Choosing N-representability conditions beyond P, Q and G: 7 electrons in 8 orbitals of the radical [C]#CN

The radical C₂H₂N (SMILES [C]#CN, with its heavy atoms numbered from the left). Its heavy atoms lie in the xy plane. Bond lengths in Å: C1–C2 1.24; C2–N 1.33. We keep 7 electrons in 8 localized ROHF/def2-SVP orbitals of the doublet, and freeze the other 14. Filled in the mean field: 1 = π(C2–N), 2 = sp(C1), 3 = πz(C1–C2). Half filled: 4 = p(C1) + p(C2) − p(N). Empty: 5 = πz*(C1–C2), 6 = π*(C1–C2), 7 = outer sp(C1), 8 = outer πz(C1–C2). Outer orbitals lie beyond the valence shells.

H = Σ h_pq E_pq + ½ Σ (pq|rs)(E_pq E_rs − δ_qr E_ps), where E_pq = a_p†a_q + b_p†b_q, and a and b annihilate up and down electrons. Our bounds are for this finite model, defined by these rounded integrals, with h_pq = h_qp, (pq|rs) = (qp|rs) = (rs|pq) and all others zero. Repulsion integrals under 12 were replaced by their mean field. All energies are in millihartree.
h11 = −2421, h22 = −2560, h33 = −2663, h44 = −2560, h55 = −2383, h66 = −2336, h77 = −1524, h88 = −1621, h12 = 6, h14 = −191, h16 = 82, h24 = 11, h26 = 37, h27 = 394, h35 = −27, h38 = 367, h46 = −70, h47 = 26, h58 = 97, h67 = 12
(11|11) = 566, (11|22) = 198, (11|33) = 309, (11|44) = 326, (11|55) = 292, (11|66) = 335, (11|77) = 178, (11|88) = 272, (22|22) = 616, (22|33) = 374, (22|44) = 394, (22|55) = 466, (22|66) = 427, (22|77) = 502, (22|88) = 337, (33|33) = 487, (33|44) = 418, (33|55) = 478, (33|66) = 441, (33|77) = 316, (33|88) = 409, (44|44) = 441, (44|55) = 430, (44|66) = 453, (44|77) = 333, (44|88) = 363, (55|55) = 522, (55|66) = 466, (55|77) = 386, (55|88) = 406, (66|66) = 500, (66|77) = 357, (66|88) = 378, (77|77) = 447, (77|88) = 296, (88|88) = 369
(14|14) = 65, (16|16) = 44, (23|23) = 23, (24|24) = 36, (25|25) = 62, (26|26) = 54, (27|27) = 106, (34|34) = 17, (35|35) = 129, (36|36) = 13, (38|38) = 68, (45|45) = 13, (46|46) = 121, (56|56) = 20, (57|57) = 17, (58|58) = 47, (67|67) = 17, (78|78) = 17
(11|14) = −87, (11|16) = 38, (11|24) = −16, (11|27) = −18, (11|35) = −71, (11|38) = −28, (11|46) = −97, (22|14) = 56, (22|24) = 22, (22|26) = −28, (22|27) = −146, (22|35) = 118, (22|38) = −65, (22|46) = 128, (22|47) = −14, (22|58) = −44, (33|14) = 59, (33|16) = −44, (33|27) = −67, (33|35) = −32, (33|38) = −98, (44|14) = 48, (44|16) = −23, (44|27) = −79, (44|38) = −82, (44|46) = 19, (44|58) = −12, (55|14) = 60, (55|16) = −33, (55|27) = −107, (55|35) = 25, (55|38) = −107, (55|46) = 35, (55|58) = −19, (66|14) = 57, (66|16) = −39, (66|27) = −94, (66|38) = −95, (77|14) = 44, (77|24) = 20, (77|26) = −19, (77|27) = −98, (77|35) = 93, (77|38) = −46, (77|46) = 102, (77|58) = −34, (88|14) = 45, (88|16) = −30, (88|27) = −52, (88|38) = −67
(14|16) = −44, (14|27) = −14, (14|38) = −25, (14|46) = 18, (16|35) = 29, (16|38) = 17, (16|46) = 24, (16|58) = −17, (23|25) = 35, (23|78) = 15, (24|26) = 35, (24|35) = 14, (24|46) = 17, (24|67) = −13, (25|57) = −16, (25|78) = 26, (26|35) = −15, (26|46) = −14, (26|67) = −17, (27|35) = −45, (27|38) = 35, (27|46) = −49, (27|58) = 36, (34|56) = 15, (35|46) = 97, (35|58) = −57, (36|45) = 12, (46|58) = −43, (47|67) = 12

How cheaply can we bound the energy E of the lowest doublet to within 7? The variational 2-RDM (two-electron reduced density matrix) lower bound, or bootstrap, is a semidefinite program. Its unknowns are the one- and two-body moments (expectation values), and it minimizes ⟨H⟩ under conditions that the true state meets. The moments that it finds, the minimizer, need not be those of any state. They can be taken real, and averaged over spin rotations and the changes of orbitals' signs that leave H unchanged. For an open shell, averaging over rotations makes the program smaller but the bound weaker. We start with the sum rules ⟨N⟩ = 7, ⟨E_pq N⟩ = 7⟨E_pq⟩ and ⟨S²⟩ = ¾, and with ⟨O†O⟩ ≥ 0 for every O that removes two electrons (the P condition), adds two (Q) or moves one (G). At each step we try further conditions, going on to larger ones, up to a limit, if none gains much. We shortlist them by their results, and from that list keep the cheapest that meets the target, or else the cheapest that gains at least half as much as the best.

For orbital 1, say, α1 = a1†a1, β1 = b1†b1, α1′ = 1 − α1, n1 = E11, m1 = 2 − n1, q1 = n1 − 1, S1 is its spin, and s1 and d1 project on single and double occupation. A configuration lists the number of electrons in each orbital. The upper bound comes from a truncated configuration-interaction (CI) trial state, here multireference CISD (up to two electrons moved from 22210000 or 21220000), at −10611.07. Its main configurations, with their weights rounded down, are 22210000 92.3%, 21220000 1.7%, 22012000 1.2%, 22101100 1.1%, 20210020 0.32%, 20220100 0.31%. We build several such states with the help of full CI, which is affordable here, and pick one with a small error. Full CI also guides the search, by showing how much is left to gain. Numbers are computed in floating point unless they are called proved. Proved bounds are rounded outwards. Unproved energies and gains can be off by 1 in their last digit, as we round them so that they add up. Working uses the printed numbers, an expectation value given without working uses the unrounded moments, and a 0 may be a small number rounded.

Step 1. P, Q and G give −10635.33, which leaves a gap of 24.26. We show a few of the moments, rounded, in units of 10⁻³. We mostly pick ones that differ a lot from the trial state's, or that a test below depends on.
moment | meaning | trial state | minimizer
d5 | πz*(C1–C2) doubly occupied | 16 | 32
m2 | holes in sp(C1) | 55 | 126
q4 | excess electrons in orbital 4 | 14 | 91
m2n5 | holes in sp(C1) times electrons in πz*(C1–C2) | 18 | 98
m3n5 | holes in πz(C1–C2) times electrons in πz*(C1–C2) | 72 | 135
S2·S5 | spin correlation of sp(C1) and πz*(C1–C2) | 1 | 7
E53E64 | electrons from πz(C1–C2) to πz*(C1–C2) and from orbital 4 to π*(C1–C2) | −148 | −208
Against the trial state, the minimizer changes the terms of H that move no electrons by +37.9. Among the others, it saves most on moving two electrons from πz(C1–C2) and orbital 4 to πz*(C1–C2) and π*(C1–C2) (−12.2), then an electron from orbital 4 to π*(C1–C2) (−6.7), then a pair from πz(C1–C2) to πz*(C1–C2) (−6.5).

Erdahl's T1 condition is ⟨O†O + OO†⟩ ≥ 0 for any sum O of products of three annihilators. The three-body terms cancel. T2 is like T1, but for products of a creator followed by two annihilators. The negative eigenvalues of the whole T1 matrix, over spin orbitals, add up to −432 in those units, with most weight on products of the orbitals 235 (12%), 246 (7%), 446 (7%) and 335 (5%). Those of T2 add up to −1881, led by 5†35 (3%), 5†46 (3%), 6†46 (3%) and 6†36 (3%).

To find the numbered tests, we scan thousands of simple inequalities at the minimizer, and pick a few that it breaks, favouring short ones with a large estimated gain.

(1) W = S3·S5 − S2·S5 vanishes unless πz*(C1–C2) has an unpaired electron. If only orbital 3 has one too, W ≥ −¾, and if only 2 has, W ≥ −¼. If both have, W is 0 in the quartet and ±½√3 in the doublets. So, rounding down, W ≥ −⅞ s5.
⟨⅞ s5 + S3·S5 − S2·S5⟩ = ⅞(15) + (−16) − 7 ≈ −9.9, which is impossible. The trial state gives 2.7. Mixing in 9.9/12.6 ≈ 79% of the trial state would repair it, so alone it can close at most that much of the gap.

(2) X = β2′ + α3′ + β3′ − α5 − β5 takes integer values, so X(X − 1) ≥ 0.
⟨½X(X − 1)⟩ = ⟨α5 + β5 + β2′α3′ + β2′β3′ − β2′α5 − β2′β5 + α3′β3′ − α3′α5 − β3′α5 − α3′β5 − β3′β5 + α5β5⟩ = 39 + 39 + 19 + 17 − 27 − 22 + 23 − 39 − 28 − 28 − 39 + 32 = −14, which is impossible. The trial state gives 4.9. So alone it can close at most 14/18.9 ≈ 74% of the gap.

Braces limit O to some orbitals. Three sets in braces give the orbitals for each of O's three factors. Doublet or quartet limits O to that spin. We can ask that a few orbitals have a positive reduced density matrix, with only the electron numbers and spins that the other orbitals can complete. Its higher moments are new unknowns, shared with any other condition on those orbitals.
A condition's cost is its number of Lagrange multipliers: one for an equation or inequality, and r(r + 1)/2 for each spin block with r rows, which makes 6304 for P, Q and G. Its least eigenvalue is that of its matrix at the current minimizer, in the moments' units, with a row for each distinct product of operators. Its gain is the rise in the bound when we add it and solve again. A density matrix has a row for each allowed state. Higher moments are chosen to make the least eigenvalue as large as possible, even where kept conditions share them.
To search for good orbitals for a type of condition, we estimate the gains of many choices, solve with up to three of the most promising, and list the best. Other candidates may just take the orbitals of a numbered test. In all we solve with 14 conditions, and list 9.
condition | cost | least eigenvalue | gain
(1) alone | 1 | – | 0.46
(2) alone | 1 | – | 0.56
density matrix of {2,3,5} | 105 | −1.2 | 4.25
doublet T2 on {3,5,6}†{2,5}{3,5} | 231 | −9.4 | 0.96
quartet T2 on {2,3,5,6} | 300 | −10 | 2.26
(1) for every choice of orbitals | 336 | – | 0.74
T2 on {2,3,5} | 423 | −11 | 1.43
T1 on {2,3,4,5,6} | 875 | −19 | 4.56
T2 on {2,3,4,5,6}†{2,5}{2,3,5} | 940 | −12 | 2.57
We keep the density matrix of {2,3,5}, and the gap falls to 20.01.

Step 2.
moment | meaning | trial state | minimizer
d6 | π*(C1–C2) doubly occupied | 5 | 17
m2 | holes in sp(C1) | 55 | 93
q4 | excess electrons in orbital 4 | 14 | 47
S4·S6 | spin correlation of orbital 4 and π*(C1–C2) | −1 | −11
E53E64 | electrons from πz(C1–C2) to πz*(C1–C2) and from orbital 4 to π*(C1–C2) | −148 | −200

The negative eigenvalues of T1 add up to −345, led by 446 (6%), 246 (6%), 346 (5%) and 256 (5%). Those of T2 add up to −1688, led by 6†46 (3%), 6†56 (3%), 6†36 (3%) and 6†26 (3%).

(3) The spin of π*(C1–C2) can't pair fully with orbital 4 and πz*(C1–C2) at once. They have spin j ≤ 1, and its product with a spin ½ is at least −(j + 1)/2. So S6·(S4 + S5) ≥ −s6.
⟨s6 + S4·S6 + S5·S6⟩ = 9 + (−11) + (−8) = −10, which is impossible. The trial state gives 20.7. So alone it can close at most 10/30.7 ≈ 33% of the gap.

(4) The spin of πz(C1–C2) can couple to π*(C1–C2) only while that holds one electron, and S3·S6 is −¾ in a singlet and ¼ in a triplet. So S3·S6 ≤ ¼ s6.
⟨¼ s6 − S3·S6⟩ = ¼(9) − 6 = −3.75, which is impossible. The trial state gives 4.1. So alone it can close at most 3.75/7.85 ≈ 48% of the gap.

We solve with 18 conditions, and list 11.
condition | cost | least eigenvalue | gain
(4) alone | 1 | – | 0.25
(3) alone | 1 | – | 0.35
T2 on {3,6} | 39 | −3.4 | 0.12
density matrix of {4,5,6} | 105 | −0.48 | 0.47
T1 on {1,2,4,6} | 220 | −12 | 0.94
T2 on {6}†{3,4,5}{2,3,5,6} | 255 | −6.5 | 0.64
doublet T2 on {4,6}†{2,4,6}{3,5,8} | 666 | −10 | 1.44
T1 on {1,2,4,6,7} | 875 | −13 | 1.96
density matrix of {1,2,4,6} | 944 | −0.22 | 4.92
T2 on {1,4,6}†{3,5}{1,2,4,6} | 1476 | −11 | 2.58
doublet T2 on {1,4,5,6}†{3,5}{2,4,5,6} | 1830 | −11 | 2.13
We keep the density matrix of {1,2,4,6}, and the gap falls to 15.09.

Step 3. The unit is now 10⁻⁴.
moment | meaning | trial state | minimizer
d6 | π*(C1–C2) doubly occupied | 48 | 119
m2m3 | holes in sp(C1) times holes in πz(C1–C2) | 77 | 600
S3·S6 | spin correlation of πz(C1–C2) and π*(C1–C2) | 19 | 87
S4·S5 | spin correlation of orbital 4 and πz*(C1–C2) | 0 | 127
E63E54 | electrons from πz(C1–C2) to π*(C1–C2) and from orbital 4 to πz*(C1–C2) | 455 | −226

The negative eigenvalues of T1 add up to −2361, led by 345 (11%), 346 (6%), 344 (6%) and 256 (5%). Those of T2 add up to −11545, led by 3†25 (3%), 5†35 (3%), 6†36 (3%) and 6†56 (3%).

(5) W = S5·S6 − 3 S3·S6 vanishes unless π*(C1–C2) has an unpaired electron. If only orbital 5 has one too, W ≥ −¾, and if only 3 has, W ≥ −¾. If both have, W is −½ in the quartet and ½ ± ½√13 in the doublets. So, rounding down, W ≥ −(11/8) s6.
⟨(11/8) s6 + S5·S6 − 3 S3·S6⟩ = (11/8)(221) + (−137) − 3(87) ≈ −94, which is impossible. The trial state gives 248. So alone it can close at most 94/342 ≈ 27% of the gap.

(6) The spin of orbital 4 can couple to πz*(C1–C2) only while that holds one electron. So S4·S5 ≤ ¼ s5.
⟨¼ s5 − S4·S5⟩ = ¼(278) − 127 = −57.5, which is impossible. The trial state gives 49. So alone it can close at most 57.5/106.5 ≈ 54% of the gap.

T2′ extends T2 by letting each of its two squares add its own single annihilators, on any of the same orbitals, to O.
We solve with 22 conditions, and list 12. From a long list like this one we also drop some at random, but never the best of all.
condition | cost | least eigenvalue | gain
(6) alone | 1 | – | 0.09
(5) alone | 1 | – | 0.07
density matrix of {4,5} | 15 | −29 | 0.09
(5) for every choice of orbitals | 336 | – | 0.15
T2 on {3,5,6} | 423 | −55 | 0.34
T2 on {3,4,5,6}†{3,5}{5,6} | 484 | −88 | 0.64
T2 on {1,4,6}†{3,5}{1,2,4,6} | 1476 | −90 | 0.88
doublet T2 on {3,4,5,6}†{2,3,5}{4,5,6} | 2346 | −118 | 1.19
T1 on {1,2,3,4,5,6,7} | 6958 | −158 | 2.75
T2′ on {2,3,4,5,6} | 10455 | −238 | 3.41
T2′ on {2,3,4,5,6,7}†{2,3,4,6}{2,3,5,6} | 13155 | −213 | 3.91
T2 on {2,3,4,5,6}†{2,3,4,5}{2,3,4,5,6,8} | 15365 | −166 | 2.92
We keep T1 on {1,2,3,4,5,6,7}, and the gap falls to 12.34.

Step 4.
moment | meaning | trial state | minimizer
d8 | outer πz(C1–C2) doubly occupied | 11 | 29
m2 | holes in sp(C1) | 547 | 864
q4 | excess electrons in orbital 4 | 140 | 357
S3·S8 | spin correlation of πz(C1–C2) and outer πz(C1–C2) | −20 | −31
E63E54 | electrons from πz(C1–C2) to π*(C1–C2) and from orbital 4 to πz*(C1–C2) | 455 | 61
Against the trial state, the minimizer changes the terms of H that move no electrons by +22.2. Among the others, it saves most on moving two electrons from πz(C1–C2) and orbital 4 to πz*(C1–C2) and π*(C1–C2) (−7.6), then a pair from πz(C1–C2) to πz*(C1–C2) (−4.8), then an electron from πz(C1–C2) to πz*(C1–C2) (−2.8).

The negative eigenvalues of T1 add up to −437, led by 128 (8%), 148 (7%), 138 (7%) and 335 (7%). Those of T2 add up to −4589, led by 5†35 (3%), 6†56 (3%), 6†36 (3%) and 3†35 (3%).

(7) X = β3′ + α8 − β8 takes integer values, so X(X − 1) ≥ 0.
⟨½X(X − 1)⟩ = ⟨β8 + β3′α8 − β3′β8 − α8β8⟩ = 44 + 22 − 43 − 29 = −6, which is impossible. The trial state gives 0.1.

Three-positivity is ⟨O†O⟩ ≥ 0 for every O with terms of degree one and three, with the three-body moments as new unknowns.
We solve with 12 conditions, and list 9.
condition | cost | least eigenvalue | gain
density matrix of {3,8} | 15 | −1.8 | 0.04
(7) for every choice of orbitals | 56 | – | 0.03
three-positivity on {3,7,8} | 1094 | −8.2 | 0.11
T1 on {1,3,4,5,6,8} | 2695 | −18 | 0.19
doublet T2 on {1,2,3,4,5,6}†{3,5}{2,3,4,5,6} | 4656 | −81 | 1.08
T2′ on {2,3,4,5,6,7}†{2,3,4,6}{2,3,5,6} | 13155 | −101 | 1.82
all of T1 | 15792 | −28 | 0.94
T2′ on {2,4,5,6,7,8}†{1,2,3,4,6}{1,2,3,4,5,6} | 29746 | −137 | 4.76
doublet T2 on {1,2,3,4,5,6,8}†{3,5,6,8}{1,2,3,4,5,6} | 37401 | −99 | 2.19
We keep T2′ on {2,4,5,6,7,8}†{1,2,3,4,6}{1,2,3,4,5,6}, and the gap falls to 7.58.

Step 5.
moment | meaning | trial state | minimizer
d7 | outer sp(C1) doubly occupied | 32 | 42
m2 | holes in sp(C1) | 547 | 766
s4 | orbital 4 singly occupied | 9584 | 9389
S4·S7 | spin correlation of orbital 4 and outer sp(C1) | −1 | −38
E53 | an electron from πz(C1–C2) to πz*(C1–C2) | 504 | 500

The negative eigenvalues of T1 add up to −209, led by 128 (14%), 228 (8%), 148 (8%) and 335 (7%). Those of T2 add up to −1826, led by 5†38 (4%), 5†28 (4%), 7†47 (3%) and 6†27 (3%).

(8) W = 2 S2·S7 + S4·S7 vanishes unless outer sp(C1) has an unpaired electron. If only orbital 2 has one too, W ≥ −3/2, and if only 4 has, W ≥ −¾. If both have, W is ¾ in the quartet and −¾ ± ½√3 in the doublets. So, rounding down, W ≥ −(13/8) s7.
⟨(13/8) s7 + 2 S2·S7 + S4·S7⟩ = (13/8)(67) + 2(−46) + (−38) ≈ −21.1, which is impossible. The trial state gives 7.3. So alone it can close at most 21.1/28.4 ≈ 74% of the gap.

condition | cost | least eigenvalue | gain
(8) alone | 1 | – | 0.01
density matrices of {2,4,6,7} and {3,4,5,6} | 1888 | −0.46 | 0.44
T2 on {2,3,5,7,8} | 9150 | −14 | 0.16
all of T1 | 15792 | −17 | 0.40
three-positivity on {2,3,5,7,8} | 21330 | −12 | 0.49
T2 on {2,3,4,5,7,8}†{2,3,4,5,6}{2,3,5,7,8} | 36936 | −22 | 0.35
doublet T2 on {1,2,3,4,5,6,8}†{3,5,6,8}{1,2,3,4,5,6} | 37401 | −21 | 0.23
T2′ on {1,2,3,4,5,6,7,8}†{2,3,5,6,7}{2,3,4,5,6,7,8} | 83756 | −69 | 1.58
The last addition has cut the gain of doublet T2 on {1,2,3,4,5,6,8}†{3,5,6,8}{1,2,3,4,5,6} from 2.19 to 0.23. We keep T2′ on {1,2,3,4,5,6,7,8}†{2,3,5,6,7}{2,3,4,5,6,7,8}, and the gap falls to 6.00.

These five additions cost 121509, and meet the target. Leaving out each addition in turn would lose 0.00, 0.16, 0.18, 1.02 and 1.58. So T1 on {1,2,3,4,5,6,7}, the costliest that the target can spare, could now be dropped, which would save 6958 and leave a gap of 6.18. For comparison, P, Q and G would leave 13.15 with all of T1 at a cost of 15792, or 4.49 with all of T2′ at a cost of 164856.

For the member of the multiplet with Sz = S, which S₊ annihilates, instead of the average over rotations, P, Q and G alone would cost 18200 and leave an energy gap of 13.79.

For the conditions that we kept, the Lagrange multipliers write H as a constant plus terms with nonnegative expectation values (a sum-of-squares certificate, too long to print). Rounding them and the trial state, checking in exact arithmetic and rounding the result outwards proves −10617.08 ≤ E ≤ −10611.07.
Evaluating the certificate in the trial state shows where the remaining gap is, rounded so as to add up: 0.07 in P, 0.02 in Q, 1.70 in G, 0.21 in the density matrix of {1,2,4,6}, 0.27 in T1 on {1,2,3,4,5,6,7}, 1.42 in T2′ on {2,4,5,6,7,8}†{1,2,3,4,6}{1,2,3,4,5,6} and 2.31 in T2′ on {1,2,3,4,5,6,7,8}†{2,3,5,6,7}{2,3,4,5,6,7,8}. The other condition has under 0.01. Full CI gives −10614.41, so 3.34 of the gap is the trial state's own error.